Smearing bounds for a quantum plasma of three species

Point charges Z fill space on a rigid background of charge density −3/(4πr_s³), with Coulomb forces, in Hartree units. We bound the ground-state energy per particle, ε, at r_s = 0.08, 0.4, 1 and 15.

Species | Fixed share | Z | Mass | Statistics
A | 0.2 | 1 | 1 | Bose
B | 0.1 | 2 | 2 | Fermi, two flavours
C | 0.7 | 3 | 8 | Fermi, two flavours

Bounds are rounded outwards (lower ones down, upper ones up) unless marked ≈, and each species' trial energy is rounded up. Gaps come from the printed numbers.

Following Lieb and Narnhofer, smear each charge over a radius R, with a share Q(y) of it within yR. By Newton's theorem that lowers the repulsion, and with the self-energies Z²α/R added the electrostatic energy is positive. Here α = (1 + ∫₀¹Q²/y² dy)/2. The background costs ZβR²/(2r_s³) more, with β = ∫₀¹y² dQ. The best R = r_s∛(Zα/β) bounds the potential energy by −cZ^(5/3)/r_s, where c = (3/2)∛(α²β).

(a) The density ∝ (1 + 4y³)(1 − y²)/y has Q = (70/67)y² − (35/67)y⁴ + (112/67)y⁵ − (80/67)y⁷, so Q²/y² = (4900/4489)y² − (4900/4489)y⁴ + (15680/4489)y⁵ + (1225/4489)y⁶ − (19040/4489)y⁷ + (12544/4489)y⁸ + (5600/4489)y⁹ − (17920/4489)y¹⁰ + (6400/4489)y¹². Then 2α = 1 + 4900/13467 − 980/4489 + 7840/13467 + 175/4489 − 2380/4489 + 12544/40401 + 560/4489 − 17920/49379 + 6400/58357 = 8195180/5777343, and β = 35/67 − 70/201 + 80/67 − 560/603 = 265/603. So ∛(α/β) = 1.173 and c ≤ 0.9070.

(b) The density ∝ y(1 + 3y²)(1 − y²)² has Q = (30/11)y⁴ + (20/11)y⁶ − (75/11)y⁸ + (36/11)y¹⁰, so Q²/y² = (900/121)y⁶ + (1200/121)y⁸ − (4100/121)y¹⁰ − (840/121)y¹² + (7065/121)y¹⁴ − (5400/121)y¹⁶ + (1296/121)y¹⁸. Then 2α = 1 + 900/847 + 400/363 − 4100/1331 − 840/1573 + 471/121 − 5400/2057 + 1296/2299 = 162106624/117366249, and β = 20/11 + 15/11 − 60/11 + 30/11 = 5/11. So ∛(α/β) = 1.150 and c ≤ 0.9011.

(c) The density ∝ (1 + 4y)(1 − y⁵)/y has Q = (21/50)y² + (28/25)y³ − (3/25)y⁷ − (21/50)y⁸, so Q²/y² = (441/2500)y² + (588/625)y³ + (784/625)y⁴ − (63/625)y⁷ − (777/1250)y⁸ − (588/625)y⁹ + (9/625)y¹² + (63/625)y¹³ + (441/2500)y¹⁴. Then 2α = 1 + 147/2500 + 147/625 + 784/3125 − 63/5000 − 259/3750 − 294/3125 + 9/8125 + 9/1250 + 147/12500 = 1354471/975000, and β = 21/100 + 84/125 − 7/75 − 42/125 = 679/1500. So ∛(α/β) = 1.153 and c ≤ 0.9034.

The uniform ball has α = β = 3/5 and c = 9/10, the best of these. Here ⟨Z^(5/3)⟩ = 0.2 + 0.1 × 3.1748 + 0.7 × 6.2403 = 4.8857, which one radius for all would raise to ∛(⟨Z²⟩²⟨Z⟩) = ∛(6.9² × 2.5) = 4.9190. Ideal Fermi seas bound the kinetic energy by (0.1 × 0.064618 + 0.7 × 0.059114)/r_s² ≈ 0.047842/r_s². From above, fermions take the best of a Fermi sea, a polarized one and a polarized determinant of Gaussians on a bcc lattice while bosons take a Bogoliubov state or a bcc crystal of Gaussians. The species are either mixed but independent, or apart in neutral domains, and the table has each one's energy per particle.

r_s | 0.08 | 0.4 | 1 | 15
ε ≥, uniform balls of one radius | −47.87 | −10.77 | −4.380 | −0.2950
ε ≥, (a) | −47.92 | −10.78 | −4.384 | −0.2953
ε ≥, (b) | −47.56 | −10.71 | −4.355 | −0.2933
ε ≥, (c) | −47.70 | −10.74 | −4.366 | −0.2941
ε ≥, uniform balls with R ∝ ∛Z | −47.49 | −10.70 | −4.350 | −0.2930
A mixed | −1.23 (Bogoliubov) | −0.31 (Bogoliubov) | −0.137 (Bogoliubov) | −0.0184 (crystal)
B mixed | 2.27 (sea) | −1.39 (crystal) | −0.802 (crystal) | −0.0744 (crystal)
C mixed | −28.94 (crystal) | −9.86 (crystal) | −4.429 (crystal) | −0.3371 (crystal)
ε ≤, mixed | −20.27 | −7.10 | −3.207 | −0.2470
A apart | −2.43 (Bogoliubov) | −0.65 (Bogoliubov) | −0.293 (Bogoliubov) | −0.0339 (crystal)
B apart | 36.20 (sea) | −1.46 (sea) | −1.356 (crystal) | −0.1637 (crystal)
C apart | −29.42 (crystal) | −10.34 (crystal) | −4.670 (crystal) | −0.3569 (crystal)
ε ≤, apart | −17.46 | −7.51 | −3.463 | −0.2729
best gap/(0.9⟨Z^(5/3)⟩/r_s) | 50% | 29% | 20% | 6.9%